Temple's bound by hand for the lowest Pᵉ level of charges −2, −1, +6 with masses 3, 2, ∞

Particles 1, 2 and 3 have charges −2, −1, +6 and masses 3, 2, ∞, and move in continuous space. With ħ = 1,
H = p₁²/6 + p₂²/4 − 12/r₁ − 6/r₂ + 2/r₁₂,
where r₁ and r₂ are measured from particle 3.
The Pᵉ sector has L = 1 and even parity. It has no s orbitals, so its continuum starts at E∞ = −54, the 2p energy of the pair (1, 3). Enclose its lowest level E₁ with a single exponential, relative to the binding energy B = E∞ − E₁.

Bounds are rounded outwards (lower ones down, upper ones up). Gaps and the final percentages come from the printed numbers.

The next level. Removing the positive term 2/r₁₂ lowers the first levels to −63 (2p2p), −58 (2p3p) and −56.25 (2p4p). On 2p2p and 2p3p, r₁₂ has the matrix D ≈ [0.44284, −0.14142; −0.14142, 1.0536], and by Cauchy–Schwarz 1/r₁₂ is at least the operator that is D⁻¹ on them and 0 elsewhere (Bazley's projection). Adding 2D⁻¹ to their energies gives [−58.2814, 0.6334; 0.6334, −56.0167], with eigenvalues −58.447 and −55.852. 2p4p and the higher states stay put, so, rounding down, E₂ ≥ −56.25. With no level in between, (H − E₁)(H + 56.25) ≥ 0, which is Temple's E₁ ≥ ⟨H⟩ − σ²/(−56.25 − ⟨H⟩) for a state with ⟨H⟩ < −56.25 and variance σ².

An uncorrelated function. Take φ = A exp(−18r₁ − 3.8r₂), with wⱼ = xⱼ + iyⱼ, A = w₁z₂ − z₁w₂ and θᵢ the angle at particle i:
Hφ/φ = −57.61 − 2.2/r₂ + 2/r₁₂.
Here ⟨1/r₂⟩ = 1.9 and ⟨1/r₁₂⟩ ≈ 1.8271, so ⟨H⟩ ≈ −57.6100 − 4.1800 + 3.6542 = −58.1358, which rounds up to −58.135. Also ⟨1/r₁₂²⟩ ≈ 4.3427, ⟨1/r₂²⟩ = 361/75 and ⟨1/(r₂r₁₂)⟩ ≈ 4.4414. The covariances of 1/r₂ and 1/r₁₂ are
[1.2033, 0.96991; 0.96991, 1.0044].
Weighted by the coefficients in Hφ/φ, the diagonal gives 5.824 + 4.018 and the cross terms −8.535, so σ² ≈ 1.307. Subtracting 1.307/1.885 gives −58.829 ≤ E₁ ≤ −58.135.

A correlated function. Take φ = A exp(−18r₁ − 4.6r₂ + 0.25r₁₂):
Hφ/φ ≈ −59.316042 − 1.4/r₂ + 19/(12r₁₂) + 1.5 cos θ₁ + 0.575 cos θ₂.
Here ⟨1/r₂⟩ ≈ 2.18109, ⟨1/r₁₂⟩ ≈ 2.06293, ⟨cos θ₁⟩ ≈ 0.243103 and ⟨cos θ₂⟩ ≈ 0.951274, so ⟨H⟩ ≈ −59.316042 − 3.053526 + 3.266306 + 0.364655 + 0.546983 = −58.191624, which rounds up to −58.1916. The covariances of 1/r₂, 1/r₁₂, cos θ₁ and cos θ₂ are
[1.5970, 1.2094, 0.13438, −0.067802; 1.2094, 1.2457, −0.014402, −0.056355; 0.13438, −0.014402, 0.18942, −0.0062617; −0.067802, −0.056355, −0.0062617, 0.0074964].
Weighted by the coefficients in Hφ/φ, the diagonal gives 3.1301 + 3.1229 + 0.4262 + 0.0025 and the cross terms −5.9987, so σ² ≈ 0.683. Subtracting 0.683/1.9416 gives −58.544 ≤ E₁ ≤ −58.1916.

For scale, a separate calculation with 91 Hylleraas terms gives −58.20295 ≤ E₁ ≤ −58.20272, whose upper end gives B ≈ 4.20. These are several choices of exp(−αr₁ − βr₂ + γr₁₂), some tuned on a coarse grid:
choice | α, β, γ | E₁ ≤ | σ² | E₁ ≥ | gap/B
hydrogenic | 18, 6, 0 | −57.498 | 8.43 | −64.26 | 1.6
tuned for ⟨H⟩ at γ = 0 | 18, 4.2, 0 | −58.182 | 1.287 | −58.849 | 0.16
tuned for Temple at γ = 0 | 18, 3.8, 0 | −58.135 | 1.307 | −58.829 | 0.17
tuned for ⟨H⟩ | 18, 4.6, 0.3 | −58.192 | 0.6994 | −58.553 | 0.086
tuned for Temple | 18, 4.6, 0.25 | −58.1916 | 0.683 | −58.544 | 0.084
exact cusps | 18, 6, 1.2 | −57.950 | 9.08 | −63.30 | 1.3

One more term, ψ = (1 + t f) A exp(−18r₁ − 4.6r₂ + 0.25r₁₂), with t chosen for the lower bound:
f | t | E₁ ≤ | σ² | E₁ ≥ | gap/B
r₁₂² | −0.048 | −58.188 | 0.652 | −58.525 | 0.080
r₁r₂ cos θ₃ | 0.15 | −58.192 | 0.614 | −58.509 | 0.075
r₂² | 0.39 | −58.1726 | 0.651 | −58.512 | 0.081
The table leaves out f = r₁₂, (r₁ − r₂)², r₁r₂, r₁, r₂ and (r₁₂ − r₂), each of which removes under 3% of the lower bound's error. For f = r₁r₂ cos θ₃, in Lehmann's form, E₁ ≥ −56.25 + ‖(H + 56.25)ψ‖²/⟨ψ|H + 56.25|ψ⟩ ≈ −56.25 − (4.453 − 0.8903t + 3.002t²)/(1.942 + 0.01258t − 0.06811t²), which at t = 0.15 is at least −58.509.

Measured from −58.20272, that function's upper bound is 0.26% of B higher and its lower bound 7.3% lower, against 110% without repulsion. Bazley's small matrix itself gives E₁ ≥ −58.45, which is 5.9% lower, and so beats every Temple bound from these one- and two-term functions.